Proving the ground-state spin of a seven-site cluster with 13 bonds as a hopping varies

The seven sites have one orbital each, and the 13 bonds are 1–2–…–7, 1–3, 1–5, 1–7, 2–4, 2–6, 3–6 and 4–7. The Hamiltonian is H = −Σ tᵢⱼhᵢⱼ + U Σ nᵢ↑nᵢ↓, where hᵢⱼ = Σσ (c†ᵢσ cⱼσ + h.c.) hops along a bond. The hopping tᵢⱼ is −0.5 on 1–5, 1–7, 4–5, 4–7, 5–6 and 6–7, and −1 on the other bonds, with U = 4.

Let H(λ) be this Hamiltonian with the hopping on 2–3 multiplied by λ. E(S) is the finite model's lowest energy with eight electrons and total spin S. Which spin is lowest at each point of 0.4 ≤ λ ≤ 2?

Lower bounds are rounded down, intervals where the spin is proved are rounded inwards, and those that contain a crossing outwards. Percentages come from the printed intervals.

Values on a grid prove nothing in between, but each E is a minimum of functions linear in λ, and so is concave. It therefore lies above the chord through any two lower bounds, between their points, and below the straight line ⟨H(λ)⟩ of any one trial state, whose slope is that state's hopping energy on the scaled bonds per unit λ. The lower bounds below come from verified Cholesky factorizations (the numbers of multiplets are 490 for S = 0 and 588 for S = 1; 1.5 s in all), and the lines from the lowest state at each point, rounded upwards.

λ | E(0) ≥ | line above E(0) | E(1) ≥ | line above E(1) | other spins ≥
0.4 | −0.2459 | 0.2013 − 1.1176λ | −0.2313 | 0.2179 − 1.1226λ | −0.2039
0.7 | −0.5879 | 0.2254 − 1.1617λ | −0.5757 | 0.2453 − 1.1727λ | −0.5532
1 | −0.9427 | 0.2603 − 1.2028λ | −0.9386 | 0.3072 − 1.2456λ | −0.9200
1.1 | −1.0636 | 0.2743 − 1.2161λ | −1.0640 | 0.3254 − 1.263λ | −1.0458
1.2 | −1.1859 | 0.2894 − 1.2292λ | −1.1912 | 0.3448 − 1.2799λ | −1.1734
1.5 | −1.5605 | 0.3415 − 1.2678λ | −1.5825 | 0.4104 − 1.3285λ | −1.5658
2 | −2.2101 | 0.4506 − 1.3302λ | −2.2660 | 0.5429 − 1.4043λ | −2.2505

The lines above E(1) from λ = 1.5 and 2 meet at λ ≈ 1.748, at a height of −1.9118. The nearest rival chord, under the other spins, is at −1.9054 there and clears both ends too, so S = 1 on that whole interval. Between λ = 1 and 1.1, the chord under E(1) minus the line 0.2603 − 1.2028λ above E(0) goes from 0.0039 to −0.00122, which gives S = 0 from 1 up to 1.076. The points were chosen one at a time, each near the middle of a long stretch that was still open. Using every interval's chords and the lines from its two ends, they decide this much:

point added | proved | share of the range left open
0.4 and 2 | S = 0 on (0.4, 0.49); S = 1 on (1.88, 2) | 87%
1 | S = 0 on (0.4, 0.63) and (0.84, 1.03); S = 1 on (1.8, 2) | 61%
1.5 | S = 0 on (0.4, 0.63) and (0.84, 1.04); S = 1 on (1.27, 2) | 28%
1.2 | S = 0 on (0.4, 0.63) and (0.84, 1.06); S = 1 on (1.12, 2) | 17%
0.7 | S = 0 on (0.4, 1.06); S = 1 on (1.12, 2) | 3.8%
1.1 | S = 0 on (0.4, 1.084); S = 1 on (1.095, 2) | 0.69%

The singlet and the triplet cross somewhere in 1.084 ≤ λ ≤ 1.095. At λ = 1.1 their lines' slopes are −1.2161 and −1.263, so raising λ favours the triplet.